A waveguide of width 3 with one bulge

x | 0 | 2 | 6 | 12 | 14 | 17 | 19 | 25
ceiling | 3 | 2 | 2 | 2 | 2 | −2 | −5 | −2
floor | 0 | −1 | −2 | −3 | −4 | −5 | −6 | −5

Two hard walls run straight between these heights, and level beyond them. Bound the eigenvalues λₙ of −∇² below the continuum.

Bounds are rounded outwards (lower ones down, upper ones up), and all levels with the potential V are rounded down. Gaps and percentages come from the printed numbers.

The continuum's edge is π²/9 = 1.096623. A cross-section of width w costs at least V = π²/w², so the lowest level of −f″ + Vf is a lower bound. Trial states f(x) times the local transverse ground state instead see W = V + (π²(a² + ab + b²)/3 + (a − b)²/4)/w², where a and b are the floor's and ceiling's slopes. So every level of −f″ + Wf is an upper bound (Born–Huang).

x | w | a, b | Ww²
0 to 2 | 3 | −1/2, −1/2 | 5π²/4 = 12.34
2 to 6 | 3 to 4 | −1/4, 0 | 49π²/48 + 1/64 = 10.09
6 to 12 | 4 to 5 | −1/6, 0 | 109π²/108 + 1/144 = 9.968
12 to 14 | 5 to 6 | −1/2, 0 | 13π²/12 + 1/16 = 10.75
14 to 17 | 6 to 3 | −1/3, −4/3 | 16π²/9 + 1/4 = 17.80
17 to 19 | 3 to 1 | −1/2, −3/2 | 25π²/12 + 1/4 = 20.81
19 to 25 | 1 to 3 | 1/6, 1/2 | 121π²/108 + 1/36 = 11.09

At the energy edge − κ², the solution that decays on the left starts with f′/f = κ. By Sturm, a level lies lower exactly if f has a node or ends with f′/f < −κ. In unit steps, integrate with each step's least V at κ = 0.82, and with its largest W at κ = 0.74. The integration carries unrounded values.

to x | w there | least V | f′/f | largest W | f′/f
1 | 3 | 1.097 | 0.820 | 1.371 | 0.877
2 | 3 | 1.097 | 0.820 | 1.371 | 0.902
3 | 13/4 | 0.934 | 0.738 | 1.121 | 0.786
4 | 7/2 | 0.806 | 0.650 | 0.955 | 0.676
5 | 15/4 | 0.702 | 0.567 | 0.824 | 0.573
6 | 4 | 0.617 | 0.488 | 0.718 | 0.475
7 | 25/6 | 0.568 | 0.427 | 0.623 | 0.374
8 | 13/3 | 0.526 | 0.372 | 0.574 | 0.291
9 | 9/2 | 0.487 | 0.318 | 0.531 | 0.211
10 | 14/3 | 0.453 | 0.264 | 0.492 | 0.126
11 | 29/6 | 0.422 | 0.207 | 0.458 | 0.028
12 | 5 | 0.395 | 0.147 | 0.427 | −0.097
13 | 11/2 | 0.326 | 0.039 | 0.430 | −0.245
14 | 6 | 0.274 | −0.114 | 0.356 | −0.613
15 | 5 | 0.274 | −0.309 | 0.712 | −1.096
16 | 4 | 0.395 | −0.492 | 1.112 | −8.6
17 | 3 | 0.617 | −0.579 | 1.977 | node
18 | 2 | 1.097 | −0.050 | 5.203 | –
19 | 1 | 2.467 | 1.264 | 20.812 | –
20 | 4/3 | 5.552 | 2.251 | 11.085 | –
21 | 5/3 | 3.553 | 1.781 | 6.236 | –
22 | 2 | 2.467 | 1.447 | 3.991 | –
23 | 7/3 | 1.813 | 1.201 | 2.771 | –
24 | 8/3 | 1.388 | 1.010 | 2.036 | –
25 | 3 | 1.097 | 0.854 | 1.559 | –

The first ends above −0.82 with no node, so no level is below 0.4242. The second has a node, so λ₁ ≤ 0.5491. These and finer steps give these levels, where with V only the first is a bound:

step | levels with V | with W
1 | 0.4291, 0.6322, 0.8398, 1.0544 | 0.5454, 0.7738, 1.0350
1/4 | 0.4533, 0.6585, 0.8771, 1.08983 | 0.5211, 0.7384, 0.9877
1/32 | 0.4611, 0.6670, 0.8888, 1.096104 | 0.5143, 0.7291, 0.9753

Cutting off a lead 1.5 widths down with a Robin wall of coefficient κ leaves a tail that costs at least its threshold minus κ². So λₙ is at least the smaller of that and the cut region's n-th level, which finite elements bound by Lehmann–Goerisch. The same functions, with tails that decay at the rate κ, give upper bounds. Binding is the edge minus the upper bound.

n | κ | lower | upper | binding/edge | gap/binding
1 | 0.7664 | 0.509097 | 0.509098 | 53.6% | 0.00017%
2 | 0.6143 | 0.719072 | 0.719073 | 34.4% | 0.00026%
3 | 0.3854 | 0.948047 | 0.948048 | 13.5% | 0.00067%

Neumann cuts at x = 0 and 25 leave level 4 at or above 1.167, so exactly three levels lie below the edge. Of the binding energies of the first three, in steps of 1/32, V gives 108%, 114% and 140%, and W gives 99%, 97% and 82%. The stepped V also has one spurious level.